A one-dimensional cluster A₃B with contact forces

The real line holds three bosons A of mass 4 and one particle B of mass 1. H = Σpᵢ²/2mᵢ + Σgᵢⱼδ(xᵢ − xⱼ) over six pairs (ħ = 1), where g(AA) = −3 and g(AB) = −1. Is A₃B stable, and where is the bottom E of its spectrum?

Decimal bounds, including those on the margin of stability, are rounded outwards (lower ones down, upper ones up). Percentages come from the printed bounds.

A pair of reduced mass μ has the cusp exp(−κ|x|), with κ = −μg: κ(AA) = 3 × 2 = 6 and κ(AB) = 1 × 4/5 = 4/5. So A₂ is bound at −½ × 6 × 3 = −9 and AB is bound at −½ × 4/5 × 1 = −2/5.

Hall–Post: the internal kinetic energy is the sum of the pairs' relative ones with weights (mᵢ + mⱼ)/13, and each weight divides that pair's energy. That gives E ≥ −3 × 9/(8/13) − 3 × (2/5)/(5/13) = −9399/200 = −46.9950.

Barta: E is at least the least Hψ/ψ of any positive ψ. The product ψ of the six cusps cancels every δ, and decays in each gap at the rate a = Σκ of the pairs spanning it. With vᵢ = −∂ᵢ ln ψ/mᵢ, the two orderings up to reflection have
ordering | a | v | Hψ/ψ = −Σ½mv² | probability
AAAB | 64/5, 68/5, 12/5 | −16/5, −1/5, 14/5, 12/5 | −512/25 − 2/25 − 392/25 − 72/25 = −978/25 | 16/19
AABA | 64/5, 68/5, 64/5 | −16/5, −1/5, 4/5, 16/5 | −512/25 − 2/25 − 8/25 − 512/25 = −1034/25 | 3/19
The least value, in AABA, proves E ≥ −1034/25 = −41.3600. The probabilities go as 1/Πa, and averaging gives E ≤ −750/19 ≤ −39.4736.

The v need not be a gradient. Squaring ∂ᵢ + mᵢvᵢ proves E ≥ −max Σ½mv² whenever the separation speeds of two neighbours, before and after their exchange, add up to at least −2g: 6 for AA and 2 for AB. The optimum rounds to this, with v reversed and negated in mirror images.
ordering | v | Σ½mv²
AAAB | −3.21, −0.21, 2.79, 2.54 | 39.4904
AABA | −3.15, −0.15, 0.85, 3.1 | 39.47125
In AAAB, for instance, AA has 2 × 3 = 6 and AB has −0.25 + 2.25 = 2 with AABA. Hence E ≥ −39.4904.

For an upper bound, let the rate in a gap depend freely on the two groups that it separates: a = 12.8 for A–A₂B, 2.5 for B–A₃ and 13.6 for A₂–AB.
ordering | probability | v | Σ½mv² | contacts Σga
AAAB | 0.8366 | −3.2, −0.2, 2.775, 2.5 | 39.09 | −38.4 − 40.8 − 2.5 = −81.7
AABA | 0.1634 | −3.2, −0.2, 0.8, 3.2 | 41.36 | −38.4 − 13.6 − 12.8 = −64.8
The unrounded entries give E ≤ −39.4807, and sums of 3, 8 and 24 such functions, with identical particles told apart and then symmetrized, give −39.4826, −39.4831 and −39.4832 (0.60 s).

Against E ≤ −39.4832, relative gaps are 19% for Hall–Post, 4.8% for Barta and 0.010% for the unrounded v, whose bound is −39.4872 (6 ms). Uncertified, the optimum's multipliers (and the trial state) give probability 0.830 (0.834) to AAAB and 0.170 (0.166) to AABA, while ⟨δ⟩ is 8.06 (8.06) for AA and 2.15 (2.15) for AB.

The same bound on the fragments gives thresholds of −36 for B + A₃, at least −10.5626 for A + A₂B and −47/5 for A₂ + AB. So A₃B is stable, by at least 3.4832 and at most 3.4872, against B + A₃.